The scattering length of the Yukawa potential in the s wave, bounded by its Born series

In the continuum in three dimensions, H = −∇² + g v(r) (ħ = 1, mass ½), with v(r) = e^(−r)/r. At zero energy and ℓ = 0 the radial function R approaches 1 − a/r. How tightly do N Born terms confine a at g = −1.54 and g = 2.5, and what changes with ℓ = 1?

Bounds are rounded outwards (lower ones down, upper ones up), as is the limit on the eigenvalues x, but coefficients in formulas go to the nearest. Percentages, except shares of μ, come from the printed numbers.

In the Born series a = m₀g − m₁g² + m₂g³ − …, each order inserts v and the zero-energy Green function 1/max(r, s) once more. Piecewise Taylor polynomials enclose these nested integrals in 0.4 s:

m₀ = ∫ r² v dr = 1
m₁ ≈ 0.5000000, m₂ ≈ 0.2876821, m₃ ≈ 0.1698990, m₄ ≈ 0.1009413, m₅ ≈ 0.06006048, m₆ ≈ 0.03574969

These are moments of a positive measure μ on the eigenvalues x of the Birman–Schwinger kernel K = √v (−∇²)⁻¹ √v, and a = ∫ g dμ/(1 + gx). Here Tr K = 1 and Tr K² ≈ 0.38629, which exceeds each x², so 0 < x < 1/1.6. For g > −1.6, Jensen's inequality for dμ shows that 1.00000g/(1 + 0.500000g) is below a for repulsion and above it for attraction. For x dμ it gives a ≤ 1.00000g − 0.500000g²/(1 + 0.575364g). For (1 − 1.6x)dμ, whose mean is (m₁ − 1.6m₂)/(m₀ − 1.6m₁) ≈ 0.198543, it gives a ≥ 0.293113g/(1 + 0.198543g) + 0.706887g/(1 + 5g/8). With m₀m₂ − m₁² ≈ 0.037682, m₀m₃ − m₁m₂ ≈ 0.026058 and m₁m₃ − m₂² ≈ 0.0021885, the two-point Gauss rule sharpens the first formula to (1.00000g + 0.191522g²)/(1 + 0.691522g + 0.0580792g²). Decimals are shown rounded, while these formulas, the Born sums and the bounds use unrounded ones. The tables use such rules for N moments, fixing nodes at the ends of the range as needed (Radau, Lobatto), and gaps are relative to a as found by direct integration.

At g = −1.54 the sector has no bound state, since 1.54 < 1.6:
N | Born sum | lower | upper | gap
1 | −1.540 | −41.1 | −1.5 | 260%
2 | −2.726 | −33.2 | −6.6 | 175%
3 | −3.776 | −29.7 | −11.9 | 117%
4 | −4.732 | −26.9 | −14.91 | 79%
5 | −5.606 | −19.7 | −15.203 | 30%
6 | −6.408 | −15.82 | −15.2297 | 3.9%
7 | −7.142 | −15.256 | −15.230746 | 0.17%
Direct integration (uncertified) gives −15.230793, so the four-term sum misses by 69% and the Gauss rule by 2.1%.

At g = 2.5 the series diverges, its radius being below m₀/m₁ ≈ 2.000:
N | Born sum | lower | upper | gap
1 | 2.500 | 0.97 | 2.50 | 128%
2 | −0.6250 | 1.111 | 1.281 | 14%
3 | 3.870 | 1.179 | 1.219 | 3.3%
4 | −2.767 | 1.1957 | 1.2048 | 0.76%
5 | 7.091 | 1.19641 | 1.19728 | 0.073%
6 | −7.572 | 1.1971198 | 1.197209 | 0.0075%
7 | 14.25 | 1.1971228 | 1.19712717 | 0.00037%
Direct integration (uncertified) gives 1.19712673, so the upper bound has 84% of the slack at N = 4.

With ℓ = 1, R approaches r − a/r²:
m₀ = ∫ r⁴ v dr/3 = 2
m₁ ≈ 0.08333333, m₂ ≈ 0.006602863, m₃ ≈ 0.0006337760
Now Tr K = 1/3 ≈ 0.33333 and Tr K² ≈ 0.017654, so 0 < x < 1/7.5. For g > −7.5, 1.68593g/(1 + 0.0245904g) + 0.314066g/(1 + 2g/15) ≤ a ≤ 2.00000g − 0.0833333g²/(1 + 0.0792344g). At g = −1.54 that is −3.3072 ≤ a ≤ −3.30510, around the integrated −3.305993, a gap of 0.064% instead of 117%. The Gauss rule (2.00000g + 0.145793g²)/(1 + 0.114563g + 0.00147204g²) gives a ≤ −3.305956. Numerically, the largest x is 1/9.082 instead of 1/1.680, and its share of μ 21% instead of 80%.